Raising a lower bound with batches of operators: 5 electrons in 5 orbitals of V(CN)F₂⁺

V(CN)F₂⁺, trigonal planar at the metal. It lies in the yz plane. Bond lengths in Å: V–C 2.00; C–N 1.17. We keep 5 electrons in 5 localized ROHF/def2-SVP orbitals of the doublet, and freeze the other 48. Filled in the mean field: 1 = σ(V–C), 2 = πy(C–N). Half filled: 3 = πx(C–N). Empty: 4 = πy*(C–N), 5 = πx*(C–N).

Let a_p and b_p remove an up and a down electron from orbital p, and E_pq = a_p†a_q + b_p†b_q. Then H = Σ h_pq E_pq + ½ Σ (pq|rs) (E_pq E_rs − δ_qr E_ps) is defined by these rounded integrals, with h_pq = h_qp and (pq|rs) = (qp|rs) = (rs|pq). Any others are set to zero. That can drop small repulsion integrals, apart from their mean field, which we add to h. With that and the rounding, this H is only a model of the active space. Energies are in millihartree.
h11 = −2763, h22 = −2635, h33 = −2602, h44 = −2309, h55 = −2318, h24 = −111, h35 = −118
(11|11) = 648, (11|22) = 398, (11|33) = 373, (11|44) = 450, (11|55) = 470, (22|22) = 540, (22|33) = 503, (22|44) = 532, (22|55) = 483, (33|33) = 561, (33|44) = 497, (33|55) = 518, (44|44) = 556, (44|55) = 505, (55|55) = 546
(12|12) = 26, (13|13) = 16, (14|14) = 51, (15|15) = 55, (23|23) = 22, (24|24) = 158, (25|25) = 15, (34|34) = 15, (35|35) = 146, (45|45) = 22
(11|24) = 122, (11|35) = 111, (22|24) = −41, (22|35) = −39, (33|24) = −61, (33|35) = −73, (44|24) = −18, (44|35) = −23, (55|24) = 6, (55|35) = 4
(12|14) = 34, (13|15) = 28, (23|25) = −2, (23|34) = −6, (23|45) = 19, (24|35) = 122, (25|34) = 15, (25|45) = 3

E₀ is the lowest energy of this finite-basis H for N↑ = 3 up and N↓ = 2 down electrons. Write u_p = a_p†a_p and d_p = b_p†b_p for the occupations. ⟨H⟩ is linear in the moments, the expectation values of normal-ordered products, which make up the reduced density matrices (RDMs). As H is real, we can take the state to be real, so that a product and its adjoint have the same moment. Minimizing ⟨H⟩ over all values of the moments that meet a chosen set of necessary conditions is a semidefinite program, and gives a lower bound (the variational 2-RDM method, or bootstrap).

The N-representability conditions that we impose are:
- Sum rules: ⟨(N↑ − 3)X⟩ = ⟨(N↓ − 2)X⟩ = 0, where X is 1, a_p†a_q or b_p†b_q.
- Box bounds: a product of occupations has a moment between 0 and 1, and any other moment is within ±0.5.
- ⟨A†A⟩ ≥ 0 for each single operator A that is a product of one or two creators or annihilators.
- The square O†O has ⟨O†O⟩ ≥ 0 for every real combination O of the operators in a chosen basis, so that their moment matrix ⟨A†B⟩ is positive semidefinite. It has a block for each way of changing N↑ and N↓: a†a (with b†b and 1), a†b, b†a, aa, ba, bb, a†a†, a†b†, b†b†, a, b, a† and b†. Complete blocks give the P (pair), Q (hole pair) and G (particle–hole) conditions.

This H is small enough to diagonalize, so we do that first. To make a trial state, we take the main kets of the exact lowest state, and optimize and round their amplitudes. This trial state, which we don't normalize, gives an upper bound. In its kets, pq creates the singlet pair a_p†b_q† + a_q†b_p†, pp creates a_p†b_p†, and a lone p creates a_p†.
ψ = 100|11 22 3⟩ − 16|11 44 3⟩ − 8|11 24 5⟩ − 5|22 55 3⟩ + 4|22 33 5⟩ − 3|22 44 3⟩ − 2|11 34 2⟩ + 2|11 45 2⟩ + |11 44 5⟩
Its energy is U ≈ −9008.420, and its correlation energy, counted from its first ket, is 52. The orbitals hold 1.99, 1.93, 0.99, 0.07 and 0.02 electrons. By the gap we mean U minus the lower bound, and by a gain or loss a rise or fall of the lower bound. We also solve with complete blocks beforehand, and use that bound and E₀ to judge our progress and decide when to stop.

We start with these operators in the basis:
Complete blocks: aa, ba, bb, a†a†, a†b†, b†b†
The bound is then −9208.5.

For a large molecule, one solve for each operator is too slow, so here we add batches of up to 7. A candidate is an operator or small group that would give its block a negative eigenvalue at the minimizer, and its square is that of the lowest eigenvector. In each round we shortlist up to 80 candidates, by cheap estimates that use ψ. Choices are made before rounding, and ties or very near ties are broken arbitrarily. Gains, losses and computed bounds follow from the rounded gaps, so a very small gain or loss shows as zero. Moments, matrix entries, weights and other diagnostics are each rounded from unrounded values, so they can disagree in the last digits, or show as zero when small. Numbers are computed in floating point unless they are called proved. Proved bounds are rounded outwards, and the windows between them come from the printed numbers, as do percentages. By the minimizer we mean the optimal moments, taken near their analytic centre if they aren't unique.

If a square averages to −v at the minimizer, forcing it up to zero should raise the bound by about kv²/2, where k is its stiffness. A new operator often gains more than that, since it allows other squares too. One extra solve gives the stiffness of every square: 1/k = gᵀ(∇²Φ)⁻¹g, where g is the gradient of that average with respect to the independent moments, and Φ = −μ Σ log det is the interior-point solver's barrier, summed over the blocks and scalar inequalities, at the central path's point with μ = gap/200.

Candidates can overlap, if they push the minimizer the same way. With C_ij = g_iᵀ(∇²Φ)⁻¹g_j, the overlap of two is C_ij/√(C_ii C_jj), and a batch's joint estimate is the maximum of w·v − wᵀCw/2 over weights w ≥ 0. We fill batches in several ways: by violation per operator, by estimate per operator, by whatever adds most to the joint estimate per operator, and by estimate within each of the two most promising blocks, if that gives a full batch that is new. We then solve again for each batch and keep the best. The gains of single candidates and pairs are shown only for comparison, and the pairs are mostly those with the lowest and highest overlaps.

Round 1. The gap is 200.1.
The off-diagonal moments that lower the minimizer's energy most, relative to ψ, are ⟨a3†b3†b5a5⟩ = −0.21 (0.00 in ψ; coefficient 292 in ⟨H⟩, counting every term with this moment), ⟨a2†a3†a5a4⟩ = −0.34 (−0.08 in ψ; coefficient 214 in ⟨H⟩), ⟨a2†b3†b5a4⟩ = −0.23 (0.00 in ψ; coefficient 244 in ⟨H⟩) and ⟨a3†b2†b4a5⟩ = −0.26 (−0.10 in ψ; coefficient 244 in ⟨H⟩).
The candidates in any of the batches:
add | lowest eigenvector of the enlarged matrix | eigenvalue −v | eigenvector's square in ψ | k | kv²/2 | gain
a3†a5, a4†a2, b2†b4, d3 | 0.7 a3†a5 + 0.6 b2†b4 + 0.4 a4†a2 − 0.3 d3 | −0.14 | 0.081 | 840 | 8.2 | 13.2
a1†b1, a2†b2, a4†b4 | 0.7 a1†b1 − 0.6 a4†b4 + 0.4 a2†b2 | −0.018 | 0.0083 | 800 | 0.1 | 0.4
a2†b5, a4†b3 | 0.9 a2†b5 − 0.4 a4†b3 | −0.020 | 0.0002 | 1100 | 0.2 | 1.0
a3†b2, a3†b4 | 0.8 a3†b2 + 0.6 a3†b4 | −0.012 | 0.0065 | 580 | <0.1 | 0.1
a3†b4, a5†b2 | 0.9 a3†b4 − 0.4 a5†b2 | −0.021 | 0.10 | 1200 | 0.3 | 0.8
Some pairs of them:
one | other | overlap | gain from both
a3†a5, a4†a2, b2†b4, d3 | a1†b1, a2†b2, a4†b4 | −0.04 | 13.9
a3†a5, a4†a2, b2†b4, d3 | a3†b4, a5†b2 | 0.24 | 13.4
a1†b1, a2†b2, a4†b4 | a3†b4, a5†b2 | −0.36 | 2.5
a2†b5, a4†b3 | a3†b4, a5†b2 | 0.21 | 1.5
The batches:
filled by | candidates | sum of estimates | joint estimate | gain
most violated | a3†a5, a4†a2, b2†b4, d3; a3†b4, a5†b2 | 8.5 | 7.8 | 13.4
highest estimates | a3†a5, a4†a2, b2†b4, d3; a3†b4, a5†b2 | 8.5 | 7.8 | 13.4
best joint estimate | a3†a5, a4†a2, b2†b4, d3; a3†b2, a3†b4 | 8.2 | 8.6 | 13.8
block a†b only | a3†b4, a5†b2; a2†b5, a4†b3; a1†b1, a2†b2, a4†b4 | 0.6 | 0.7 | 3.4
We keep a3†a5, a4†a2, b2†b4, d3, a3†b2 and a3†b4.

Round 2. The gap is 186.3.
The candidates in any of the batches:
add | eigenvector | −v | in ψ | k | kv²/2 | gain
1 | 0.6 b2†b4 + 0.5 a3†a5 − 0.4 d3 + 0.3 + … | −0.044 | 0.12 | 8400 | 8.1 | 9.3
u1 | 0.6 b2†b4 + 0.5 a3†a5 − 0.4 d3 + 0.3 u1 + … | −0.058 | 0.14 | 4100 | 6.9 | 11.8
a2†a4, a5†a3, d1, b5†b3 | 0.5 a2†a4 + 0.4 a3†a5 + 0.4 b2†b4 + 0.3 d1 + … | −0.40 | 0.18 | 1400 | 112 | 95.2
a2†a4, d1, b5†b3 | 0.5 a2†a4 + 0.5 a3†a5 + 0.4 b5†b3 + 0.4 d1 + … | −0.33 | 0.16 | 1400 | 76 | 68.6
u5 | 0.7 b2†b4 + 0.5 a3†a5 + 0.4 u5 + 0.3 a4†a2 + … | −0.033 | 0.038 | 3400 | 1.9 | 5.8
b3†b5 | 0.6 b3†b5 + 0.5 a3†a5 + 0.4 a4†a2 + 0.4 b2†b4 + … | −0.082 | 0.11 | 1300 | 4.4 | 10.6
b4†b2 | 0.7 a3†a5 + 0.4 b2†b4 + 0.3 a4†a2 + 0.3 b4†b2 + … | −0.051 | 0.11 | 2700 | 3.5 | 8.0
a1†b1, a3†b3, a3†b5, a5†b3 | 0.6 a3†b5 + 0.6 a1†b1 + 0.4 a3†b3 − 0.2 a5†b3 | −0.063 | <0.0001 | 480 | 1.0 | 1.9
a2†b3 | 0.6 a3†b2 + 0.6 a3†b4 − 0.5 a2†b3 | −0.0060 | 0.0053 | 870 | <0.1 | 0.1
a2†b5 | 0.7 a3†b2 + 0.7 a3†b4 − 0.2 a2†b5 | −0.0041 | 0.0067 | 1500 | <0.1 | 0.2
a4†b5 | 0.7 a4†b5 + 0.6 a3†b2 + 0.4 a3†b4 | −0.028 | 0.0045 | 390 | 0.2 | 0.5
Some pairs of them:
one | other | overlap | gain from both
1 | u1 | 0.66 | 12.1
u1 | u5 | −0.17 | 15.0
a2†a4, a5†a3, d1, b5†b3 | a2†b3 | −0.06 | 95.2
a2†b3 | a2†b5 | 0.53 | 0.3
The batches:
filled by | candidates | sum of estimates | joint estimate | gain
most violated | a2†a4, d1, b5†b3; b3†b5; u1; b4†b2; 1 | 98.9 | 90 | 147.5
highest estimates | a2†a4, a5†a3, d1, b5†b3; 1; u1; b3†b5 | 131.4 | 121 | 144.6
best joint estimate | a2†a4, a5†a3, d1, b5†b3; u1; b3†b5; u5 | 125.2 | 124 | 119.4
block a†b only | a1†b1, a3†b3, a3†b5, a5†b3; a4†b5; a2†b3; a2†b5 | 1.2 | 1.1 | 3.9
We keep the constant, u1, a2†a4, d1, b3†b5, b4†b2 and b5†b3.

The dual solution is a certificate: it writes ⟨H⟩ as the bound plus nonnegative terms, such as weighted squares. A term's slack is its value in ψ, so the slacks add up to the gap and show where the bound, or ψ, falls short. In a tight certificate, an operator's square can therefore have a large weight only if the operator nearly annihilates ψ. A certificate's split into squares isn't unique, so squares that we quote in different places can come from different splits.

Round 3. The gap is 38.8.
Terms with most slack, taking at most one from each block: the square of a3†a5 + 0.74 a2†a4 + 0.52 b2†b4 − 0.83 + … with weight 241 has 14; the square of b4a5 + 0.52 b5a4 + 0.34 b2a3 − 0.34 b3a4 + … with weight 58 has 3.0; the square of a2†a5† − 0.8 a2†a3† + 0.23 a3†a4† − 0.16 a4†a5† with weight 126 has 2.9.
Off the diagonal, the energy is lowered most by ⟨a3†a5⟩ = 0.14 (0.00 in ψ; coefficient −236 in ⟨H⟩), ⟨a3†b3†b5a5⟩ = −0.10 (0.00 in ψ; coefficient 292 in ⟨H⟩) and ⟨a2†b3†b5a4⟩ = −0.09 (0.00 in ψ; coefficient 244 in ⟨H⟩).
The candidates in any of the batches:
add | eigenvector | −v | in ψ | k | kv²/2 | gain
u2 | 0.6 a3†a5 − 0.5 u2 + 0.4 d1 + 0.3 b3†b5 + … | −0.019 | 0.022 | 3500 | 0.6 | 2.2
u3 | 0.6 u3 − 0.4 d1 − 0.3 a2†a4 − 0.3 b3†b5 + … | −0.088 | 0.019 | 2600 | 10 | 12.1
u4 | 0.5 u4 + 0.5 a3†a5 + 0.4 b3†b5 − 0.3 + … | −0.028 | 0.020 | 3100 | 1.2 | 5.1
a5†a3 | 0.7 a2†a4 + 0.5 b2†b4 + 0.3 b3†b5 + 0.2 a5†a3 + … | −0.039 | 0.018 | 11000 | 8.4 | 15.4
u5 | 0.5 u5 + 0.4 a2†a4 + 0.4 b2†b4 + 0.3 d1 + … | −0.066 | 0.020 | 2100 | 4.6 | 9.3
d2 | 0.5 a3†a5 − 0.4 d2 − 0.4 d3 + 0.3 a2†a4 + … | −0.034 | 0.025 | 5000 | 2.9 | 6.8
d4 | 0.5 a3†a5 + 0.5 d4 + 0.4 b3†b5 − 0.4 + … | −0.016 | 0.025 | 8000 | 1.0 | 2.6
d5 | 0.5 d5 + 0.4 a3†a5 + 0.4 a2†a4 − 0.3 + … | −0.020 | 0.012 | 11000 | 2.2 | 5.2
a2†b2, a5†b3, a5†b5 | 0.7 a5†b5 − 0.6 a2†b2 − 0.2 a5†b3 | −0.029 | 0.0010 | 1400 | 0.6 | 1.7
a2†b3, a4†b5 | 0.7 a4†b5 + 0.6 a2†b3 − 0.3 a3†b4 − 0.1 a3†b2 | −0.013 | 0.0020 | 1700 | 0.1 | 0.4
a5†b2 | 0.9 a3†b4 + 0.3 a3†b2 − 0.2 a5†b2 | −0.0094 | 0.0050 | 12000 | 0.5 | 0.8
a5†b4 | 0.9 a5†b4 + 0.4 a3†b2 + 0.2 a3†b4 | −0.010 | 0.015 | 9300 | 0.5 | 0.9
Some pairs of them:
one | other | overlap | gain from both
u2 | u4 | 0.67 | 6.3
u2 | a2†b2, a5†b3, a5†b5 | −0.29 | 3.4
u3 | u5 | 0.70 | 12.4
u4 | a2†b2, a5†b3, a5†b5 | −0.29 | 6.5
The batches:
filled by | candidates | sum of estimates | joint estimate | gain
most violated | u3; u5; a5†a3; d2; u4; d5; u2 | 29.9 | 15 | 27.0
highest estimates | u3; a5†a3; u5; d2; d5; u4; d4 | 30.3 | 16 | 27.0
best joint estimate | u3; a5†a3; d4; d5; a5†b2; u4; a5†b4 | 23.8 | 16 | 26.8
block a†b only | a5†b2; a5†b4; a2†b2, a5†b3, a5†b5; a2†b3, a4†b5 | 1.7 | 1.6 | 4.0
We keep u2, u3, u4, a5†a3, u5, d2 and d5. To see why u3 and the constant go together, note that u3|11 22 3⟩ = |11 22 3⟩. So this ket of ψ is annihilated by u3 − 1. Its square averages to 0.017 in ψ, against 1.0 for u3 alone. The new certificate has u3 in the square of a3†a5 − 0.69 u3 + 0.68 a2†a4 + 1 + …, with weight 245.

Round 4. The gap is 11.75.
The candidates in any of the batches:
add | eigenvector | −v | in ψ | k | kv²/2 | gain
a1†a3, b1†b3 | 0.8 a1†a3 + 0.6 b1†b3 | −0.0027 | 0.0035 | 620 | <0.01 | 0.01
a2†a5, a4†a3, b4†b3 | a2†a5 + 0.1 b4†b3 − 0.1 a4†a3 | −0.0030 | 0.00071 | 8900 | 0.04 | 0.04
a3†a4, a5†a2, b3†b4 | 0.8 a3†a4 + 0.6 b3†b4 − 0.07 a5†a2 | −0.0021 | 0.012 | 6000 | 0.01 | 0.02
a2†b3 | 0.9 a3†b2 + 0.5 a2†b3 + 0.2 a3†b4 | −0.0016 | 0.0047 | 4100 | 0.01 | 0.02
a4†b3 | a3†b2 + 0.1 a3†b4 + 0.03 a4†b3 | −0.00029 | 0.0060 | 4700 | <0.01 | 0.00
a4†b4, a5†b3, a5†b5 | 0.7 a5†b5 + 0.7 a4†b4 − 0.09 a5†b3 | −0.015 | 0.0025 | 12000 | 1.4 | 1.31
a4†b4, a5†b5 | 0.7 a4†b4 + 0.7 a5†b5 | −0.012 | 0.0032 | 10000 | 0.72 | 0.80
a4†b5 | 0.8 a3†b2 − 0.5 a4†b5 + 0.2 a3†b4 | −0.0015 | 0.0050 | 5500 | 0.01 | 0.02
a5†b4 | 0.8 a3†b2 + 0.6 a5†b4 + 0.08 a3†b4 | −0.011 | 0.0019 | 8400 | 0.51 | 0.69
Some pairs of them:
one | other | overlap | gain from both
a1†a3, b1†b3 | a4†b5 | 0.00 | 0.02
a2†a5, a4†a3, b4†b3 | a3†a4, a5†a2, b3†b4 | −0.36 | 0.39
a2†b3 | a4†b3 | 0.79 | 0.02
a4†b3 | a5†b4 | 0.79 | 0.71
The batches:
filled by | candidates | sum of estimates | joint estimate | gain
most violated | a5†b4; a4†b4, a5†b5; a2†b3; a4†b5; a1†a3, b1†b3 | 1.25 | 1.0 | 1.48
highest estimates | a5†b4; a4†b4, a5†b3, a5†b5; a2†a5, a4†a3, b4†b3 | 1.95 | 1.4 | 1.84
best joint estimate | a5†b4; a4†b4, a5†b3, a5†b5; a3†a4, a5†a2, b3†b4 | 1.92 | 1.6 | 1.93
block a†b only | a5†b4; a4†b4, a5†b3, a5†b5; a4†b5; a2†b3; a4†b3 | 1.93 | 1.4 | 2.23
We keep a2†b3, a4†b3, a4†b4, a4†b5, a5†b3, a5†b4 and a5†b5.

Round 5. The gap is 9.52.
The candidates in any of the batches:
add | eigenvector | −v | in ψ | k | kv²/2 | gain
a1†b1 | 0.7 a1†b1 − 0.7 a5†b5 − 0.1 a4†b4 + 0.07 a5†b3 | −0.0035 | 0.00001 | 4600 | 0.03 | 0.03
a2†b2, a3†b3 | 0.7 a4†b4 − 0.4 a3†b3 + 0.4 a2†b2 − 0.3 a5†b5 + … | −0.012 | 0.0024 | 4900 | 0.35 | 0.72
a2†b5 | 0.9 a2†b5 + 0.3 a2†b3 − 0.2 a4†b3 + 0.1 a4†b5 + … | −0.0036 | 0.00037 | 6700 | 0.04 | 0.06
a3†b5 | 0.8 a4†b4 − 0.6 a3†b5 + 0.09 a5†b3 − 0.03 a5†b5 | −0.0020 | 0.0060 | 8800 | 0.02 | 0.04
a4†b2 | 0.9 a5†b5 + 0.5 a4†b4 − 0.08 a5†b3 − 0.01 a4†b2 | −0.000073 | 0.00068 | 340000 | <0.01 | 0.01
a5†b2 | a3†b4 + 0.1 a2†b3 − 0.1 a5†b2 + 0.1 a5†b4 + … | −0.0037 | 0.0018 | 8600 | 0.06 | 0.08
Some pairs of them:
one | other | overlap | gain from both
a1†b1 | a5†b2 | 0.02 | 0.11
a2†b2, a3†b3 | a3†b5 | 0.16 | 0.80
a2†b5 | a3†b5 | −0.20 | 0.13
a2†b5 | a5†b2 | 0.13 | 0.29
The batches:
filled by | candidates | sum of estimates | joint estimate | gain
most violated | a2†b2, a3†b3; a5†b2; a2†b5; a1†b1; a3†b5; a4†b2 | 0.50 | 0.55 | 1.63
highest estimates | a2†b2, a3†b3; a5†b2; a2†b5; a1†b1; a3†b5; a4†b2 | 0.50 | 0.55 | 1.63
best joint estimate | a2†b2, a3†b3; a2†b5; a5†b2; a1†b1; a3†b5; a4†b2 | 0.50 | 0.55 | 1.63
We keep a1†b1, a2†b2, a2†b5, a3†b3, a3†b5, a4†b2 and a5†b2.

With 34 operators added, the bound is −9016.31 and the gap is 7.89. We stop here, because we find too few candidates to choose between batches.

Gains from completing one block: a†a → 0.84; a†b → 0.55; b†a → 0.21.
Completing every block, which gives all of P, Q and G, would leave a gap of 6.57. Adding the T1 and T2 conditions as well, ⟨O†O + OO†⟩ ≥ 0 for every cubic O, would leave 1.066.

The sum-of-squares certificate for the conditions that we chose, rounded to rational numbers and verified in exact arithmetic, proves E₀ ≥ −9016.31. These are some of its main squares:
weight | operator | slack
567 | a1†b1† + 0.06 a5†b5† + 0.06 a4†b4† + 0.06 a2†b4† + … | 0.7
269 | a3†a5 − 0.65 u3 + 0.58 b2†b4 + 0.69 + … | 1.8
269 | b5a5 + 0.24 b4a4 + 0.2 b3a3 − 0.14 b5a3 + … | 0.3
206 | b4a4 + 0.18 b2a2 + 0.05 b1a1 − 0.05 b2a4 + … | 0.3
184 | a2†a4 + 0.73 b2†b4 − 0.28 u2 + 0.22 b3†b5 + … | 0.7
69 | a2†b2† + 0.14 a4†b4† + 0.12 a3†b3† − 0.09 a3†b5† + … | 0.2
Note that a1†b1†|22 55 3⟩ = a5†b5†|11 22 3⟩. These kets have amplitudes −5 and 100 in ψ, so they cancel in a1†b1† + 0.05 a5†b5†. Its square averages to 0.0024 in ψ, against 0.0048 for a1†b1† alone.
Since a3†a5 takes an electron from the nearly empty πx*(C–N), it nearly annihilates ψ, and its square averages to only 0.016 there.
The operator b3a3 − 0.8 b5a3 takes an electron from the combination of orbitals φ3 − 0.8φ5 (where φ_p is orbital p), which holds only 0.001 down electrons. So its square averages to 0 in ψ, against 0.0015 for b3a3 alone.

With the trial state, we have proved −9016.31 ≤ E₀ ≤ −9008.42, a window of 7.89, or 15% of ψ's correlation energy. Our earlier diagonalization gave E₀ ≈ −9009.44, so the lower bound is off by 6.87 and the upper by 1.02.